Local-energy lower bounds in the ¹S sector of charges −1, −1, +4 with masses 1, 1, 1

Particles 1, 2 and 3 have charges −1, −1, +4 and masses 1, 1, 1, and move in continuous space. The first two are identical, with spin ½. With ħ = 1,
H = p₁²/2 + p₂²/2 + p₃²/2 − 4/r₁ − 4/r₂ + 1/r₁₂,
where r₁ and r₂ are measured from particle 3 and p₃ = −p₁ − p₂.
The ¹S sector has L = 0, even parity and symmetry in the positions of 1 and 2. Its continuum starts at E∞ = −4, the 1s energy of the pair (1, 3), whose reduced mass is 0.5. Bound the bottom E₁ of its spectrum from below without knowing any higher level, with gaps relative to the binding energy B = E∞ − E₁.

Bounds and the final range are rounded outwards (lower ends down, upper ends up). Gaps come from the printed numbers.

Barta's inequality. Take φ = exp(−S), which needn't be normalizable. Writing ψ = φf gives ⟨H⟩ = ∫ |φ|² Σᵢ|∇ᵢf|²/(2mᵢ) + ⟨Hφ/φ⟩, so E₁ is at least the infimum of the local energy Hφ/φ = V + Σᵢ(ΔᵢS − |∇ᵢS|²)/(2mᵢ). The poles of the potential V cancel if S's slope in each distance is exactly that pair's reduced mass times its attraction, here 0.5 × 4 and −0.5 × 1. That gives S₀ = 2r₁ + 2r₂ − 0.5r₁₂ and, with θᵢ the angle at particle i,
Hφ/φ = −8.25 + cos θ₁ + cos θ₂ − 4 cos θ₃.
This is least on a straight line, since a stationary triangle would need all three cosines' coefficients to share a strict sign. With particle 1, 2 or 3 in the middle it is −12.25, −12.25 or −2.25, so E₁ ≥ −12.25. Dropping the repulsion and p₃² gives −16, which is worse. From above, 154 Hylleraas terms give E₁ ≤ −7.05699, which sets the scale B ≈ 3.057.

Cubic corrections. Take S = S₀ + P/(ℓ² + r₁² + r₂²) with ℓ = 1, where the cubic P leaves those slopes unchanged wherever two particles meet. Hφ/φ is concave in P, so the best P solves a convex problem. Its terms were dropped one at a time, always the one least missed on a sample of triangles. The table admits them in the reverse order, and gives the best bound so far:
term added | E₁ ≥ | gap/B
r₁₂² | −12.25 | 1.7
(r₁³ + r₂³) | −10.06 | 0.98
(r₁ + r₂)(r₁r₂ − r₁₂²) | −9.65 | 0.85
[r₁r₂(r₁ + r₂ − r₁₂) + r₁₂(r₁² + r₂²)/2] | −9.44 | 0.78
r₁₂³ | −8.7 | 0.54
(r₁² + r₂²) | −8.5 | 0.47
With all the terms, ℓ = 0.2 gives −9.56, ℓ = 0.5 gives −8.93, ℓ = 3 gives −9 and ℓ = 6 gives −9.93.

Certificates. Clearing denominators turns Hφ/φ − E into a polynomial of degree 11, and its Bernstein coefficients are checked to be nonnegative on boxes of size and shape that cover all triangles, however large. With P's coefficients rounded, which can cost a little,
P = 0.78r₁₂² − 0.67(r₁³ + r₂³) proves E₁ ≥ −10.09;
P = 0.69r₁₂² − 0.48(r₁³ + r₂³) − 0.2(r₁ + r₂)(r₁r₂ − r₁₂²) + 0.18[r₁r₂(r₁ + r₂ − r₁₂) + r₁₂(r₁² + r₂²)/2] proves E₁ ≥ −9.46;
P = 0.34(r₁² + r₂²) + 0.73r₁₂² − 0.82(r₁³ + r₂³) − 0.32r₁₂³ − 0.5(r₁ + r₂)(r₁r₂ − r₁₂²) + 0.63[r₁r₂(r₁ + r₂ − r₁₂) + r₁₂(r₁² + r₂²)/2] proves E₁ ≥ −8.52. On a few triangles, the local energy of S₀ compares as follows with that for the last P, whose three parts use the unrounded slopes:
r₁, r₂, r₁₂ | Hφ/φ for S₀ | S's three slopes | V | terms linear in S | quadratic term | Hφ/φ
0.3, 0.6, 0.3 | −12.3 | 2.02, 1.73, −0.0518 | −16.7 | 18.9 | −10.6 | −8.4
0.3, 0.6, 0.6 | −8.1 | 2.00, 1.71, 0.258 | −18.3 | 19.0 | −8.4 | −7.7
0.3, 1.5, 1.2 | −12.3 | 2.04, 1.05, 0.393 | −15.2 | 15.7 | −7.2 | −6.7
0.6, 3, 3 | −7.6 | 2.09, 0.910, 0.306 | −7.7 | 7.8 | −5.8 | −5.7
0.9, 1.2, 1.5 | −6.9 | 1.64, 1.26, 0.487 | −7.1 | 5.1 | −5.5 | −7.5
1.8, 2.4, 3 | −6.9 | 1.62, 1.15, 0.345 | −3.6 | 2.3 | −4.7 | −6.0

What holds the cubic bound down at ℓ = 1. The dual optimum (uncertified) is a distribution over the triangles where Hφ/φ is least, here with r₁ ≤ r₂. Each row merges nearby triangles and shows the heaviest:
weight | r₁, r₂, r₁₂
50% | 0.66, 0.69, 1.05
18% | infinitely large, as 1.00 : 1.00 : ≈ 0 (flat)
16% | 0.435, 0.435, ≈ 0 (flat)
14% | ≈ 0, 0.666, 0.666 (flat)
2% | infinitely large, as ≈ 0 : 1.00 : 1.00 (flat)
< 1% | all others

Higher degrees. Take S = S₀ + P/(ℓ² + r₁² + r₂²)ⁿ, with P of degree 2n + 1 and ℓ from a coarse scan:
n | coefficients | ℓ | E₁ ≥ | gap/B | seconds
1 | 6 | 1 | −8.5 | 0.47 | 0.3
2 | 23 | 1 | −7.262 | 0.067 | 0.9
3 | 55 | 0.8 | −7.0955 | 0.013 | 7
4 | 106 | 0.8 | −7.06457 | 0.0025 | 30
So −7.06457 ≤ E₁ ≤ −7.05699. The binding energy lies between 3.05699 and 3.06457.